Two coupled potential curves

(a) A particle on the line with two internal states has H = −d²/dx² + [[V₁, C], [C, V₂]] (ħ²/2m = 1), with V₁ = 4x² + 2x, V₂ = 4x² − 4x + 1 and C = x/2. Enclose its lowest energy E₀.
(b) As in (a), with C = x.

Bounds are rounded outwards (lower ones down, upper ones up). Gaps and percentages come from the rounded numbers as printed.

(a) Each channel obeys −d²/dx² ≥ W′ − W² with a W of its own. So with Uᵢ = Vᵢ + Wᵢ′ − Wᵢ², H ≥ E if U₁ > E and (U₁ − E)(U₂ − E) ≥ C² everywhere.

Take W₁ = W₂ = x, and E = 1/2. Then
  U₁ − E = 3x² + 2x + 1/2 = 2(x + 1/2)² + x²
  U₂ − E = 3x² − 4x + 3/2
  (U₁ − E)(U₂ − E) − C² = 9x⁴ − 6x³ − 9x²/4 + x + 3/4 = (x − 2/3)²[9(x + 1/3)² + 1/4] + x²/2 + 7/36
so E₀ ≥ 1/2 = 0.5.

Take W₁ = 15x/8 + 1/2 and W₂ = 15x/8 − 1, and E = 31/20. Then
  U₁ − E = 31x²/64 + x/8 + 3/40 = (5/96)(x + 6/5)² + 83x²/192
  U₂ − E = 31x²/64 − x/4 + 13/40
  (U₁ − E)(U₂ − E) − C² = 961x⁴/4096 − 31x³/512 − 7x²/80 + 7x/320 + 39/1600 = (961/4096)(x² − 4x/31 − 1/5)² + (5/2048)(x + 2)² + 107/20480
so E₀ ≥ 31/20 = 1.55.

Upper bound. Put exp(−a(x − bᵢ)²/2) in channel i, with overlap exp(−a(b₁ − b₂)²/4). For a = 2, b₁ = −1/4 and b₂ = 1/2, the channels' energies are 1 + 1 − 1/4 = 7/4 and 1 + 1 = 2, and their coupling is e^(−9/32)/16. So E₀ ≤ 15/8 − √((1/8)² + e^(−9/16)/256) < 1.742.

So 1.550 ≤ E₀ ≤ 1.742, a gap of 9.6% of the height above the lower adiabatic curve's minimum (1.99). Numerically (uncertified) E₀ ≈ 1.7301. On the same scale the lower bounds 0.500 and 1.550 miss it by 62% and 9.1%, and the upper by 0.60%.

(b) Take W₁ = W₂ = x, and E = 1/3. Then
  U₁ − E = 3x² + 2x + 2/3 = 3(x + 1/3)² + 1/3
  U₂ − E = 3x² − 4x + 5/3
  (U₁ − E)(U₂ − E) − C² = 9x⁴ − 6x³ − 2x² + 2x/3 + 10/9 = 9(x² − x/3 − 1/5)² + (3/5)(x − 4/9)² + 427/675
so E₀ ≥ 1/3 > 0.33.

Take W₁ = 5x/3 + 1/3 and W₂ = 5x/3 − 2/3, and E = 7/6. Then
  U₁ − E = 11x²/9 + 8x/9 + 7/18 = (11/9)(x + 4/11)² + 5/22
  U₂ − E = 11x²/9 − 16x/9 + 19/18
  (U₁ − E)(U₂ − E) − C² = 121x⁴/81 − 88x³/81 − 22x²/27 + 20x/81 + 133/324 = (x + 1/2)²[(121/81)(x − 19/22)² + 7/90] + (1/5)(x − 3/4)²
so E₀ ≥ 7/6 > 1.16.

For a = 2, b₁ = −1/4 and b₂ = 1/2, the channels' energies are 1 + 1 − 1/4 = 7/4 and 1 + 1 = 2, and their coupling is e^(−9/32)/8. So E₀ ≤ 15/8 − √((1/8)² + e^(−9/16)/64) < 1.72.

So 1.16 ≤ E₀ ≤ 1.72, a gap of 29% of the height above the lower adiabatic curve's minimum (1.95). Numerically (uncertified) E₀ ≈ 1.670. On the same scale the lower bounds 0.33 and 1.16 miss it by 69% and 26%, and the upper by 2.6%.